Lowest level of an undecomino with free and hard walls

A B C ·
D E F G
H I J K

In the union of these 11 unit squares, a particle has the energy ∫|∇ψ|² + ∮αψ², so that ∂ψ/∂n + αψ = 0 on the boundary. Here α = ∞ (hard, ψ = 0) along the top of ABC; and α = 0 (free, or Neumann) on every other wall. Bound the lowest eigenvalue λ, in the continuum. Where is the coarse lower bound's slack?

Bounds are rounded outwards (lower ones down, upper ones up). Gaps come from the printed bounds.

Along a straight run of squares, the energy per unit probability is at least the lowest level of an interval with the same length and end coefficients.

direction | runs | length | α at the ends | level ≥
along x | ABC | 3 | 0, 0 | 0
along x | DEFG, HIJK | 4 | 0, 0 | 0
along y | ADH, BEI, CFJ | 3 | 0, ∞ | 0.2741
along y | GK | 2 | 0, 0 | 0

No square's two runs are cheaper than G's, so slicing gives only λ ≥ 0.

From above, try a piecewise bilinear ψ with these corner values:

 0  0  0  0  ·
 8  8  9 12 17
13 14 15 17 18
15 16 17 18 19

Summed over A to K, ∫|∇ψ|² = (384 + 436 + 684 + 184 + 222 + 220 + 124 + 30 + 30 + 28 + 12)/6 = 1177/3 and ∫ψ² = (768 + 868 + 1332 + 4252 + 4872 + 6430 + 9274 + 7584 + 8664 + 10114 + 11670)/36 = 16457/9. So λ ≤ 3531/16457 ≤ 0.2146.

Hersch's method gives each shared edge its own number p, and adds p∫ψ² over that edge to the energy on one side and −p∫ψ² on the other, which changes nothing in total. Each square then separates into intervals with these Robin coefficients at their ends (α at walls), and λ is at least the lowest square's level. The table gives each interval's two coefficients and its ground state, with rounded constants and coordinates measured within the square, and adds up the exact levels, each rounded down.

square | x ends: ground state | y ends: ground state | level ≥
A | (0, −0.076): cosh(0.279x) | (−0.905, ∞): sin(0.529(1−y)) | −0.0780 + 0.2796 = 0.2016
B | (0.076, −0.195): cosh(0.373x + 0.21) | (−0.884, ∞): sin(0.583(1−y)) | −0.1393 + 0.3400 = 0.2007
C | (0.195, 0): cos(0.428(1−x)) | (−0.994, ∞): sin(0.134(1−y)) | 0.1829 + 0.0179 = 0.2008
D | (0, −0.075): cosh(0.277x) | (−0.3, 0.905): sin(0.526(1−y) + 0.53) | −0.0770 + 0.2766 = 0.1996
E | (0.075, −0.136): cosh(0.270x + 0.29) | (−0.296, 0.884): sin(0.522(1−y) + 0.53) | −0.0727 + 0.2720 = 0.1993
F | (0.136, −0.35): cosh(0.530x + 0.26) | (−0.191, 0.994): cos(0.693y + 0.27) | −0.2813 + 0.4802 = 0.1989
G | (0.35, 0): cos(0.559(1−x)) | (−0.109, 0): cosh(0.336(1−y)) | 0.3127 − 0.1131 = 0.1996
H | (0, −0.071): cosh(0.270x) | (0, 0.3): cos(0.522y) | −0.0728 + 0.2722 = 0.1994
I | (0.071, −0.13): cosh(0.264x + 0.28) | (0, 0.296): cos(0.519y) | −0.0696 + 0.2689 = 0.1993
J | (0.13, −0.097): cos(0.142x − 0.74) | (0, 0.191): cos(0.424y) | 0.0201 + 0.1794 = 0.1995
K | (0.097, 0): cos(0.307(1−x)) | (0, 0.109): cos(0.324y) | 0.0939 + 0.1051 = 0.1990

Hence λ ≥ 0.1989, set by F. Subdividing tightens this. Each row below uses the optimal p on its grid for the lower bound, and Rayleigh–Ritz with piecewise biquadratic functions for the upper one. Graded parts grow as 1:3:5:… from both ends.

parts per side | numbers p | functions | lower | upper | gap/upper | time
1 | 15 | 52 | 0.1994 | 0.2054 | 2.9% | 8 ms
2 equal | 74 | 192 | 0.2023 | 0.2048 | 1.2% | 20 ms
4 graded | 324 | 736 | 0.20372 | 0.20443 | 0.35% | 40 ms
8 graded | 1352 | 2880 | 0.20417 | 0.20437 | 0.098% | 0.1 s
16 graded | 5520 | 11392 | 0.204303 | 0.204352 | 0.024% | 0.6 s

With undivided squares, the best p makes all 11 levels equal, and their Lagrange multipliers act as probabilities. On the best trial state the 11 inequalities have a total slack of 0.204352 − 0.1994 ≈ 0.0050. The shares, uncertified, are:

square | multiplier | trial probability | slack
K | 18.6% | 18.6% | 1.4%
J | 15.7% | 15.5% | 2.0%
G | 16.1% | 15.3% | 49.2%
I | 12.5% | 12.5% | 0.7%
H | 10.8% | 11.0% | 0.1%
F | 9.7% | 9.7% | 33.2%
E | 6.9% | 7.1% | 0.4%
D | 5.9% | 6.1% | <0.1%
C | 1.6% | 1.8% | 12.9%
B | 1.2% | 1.3% | 0.1%
A | 1.0% | 1.1% | <0.1%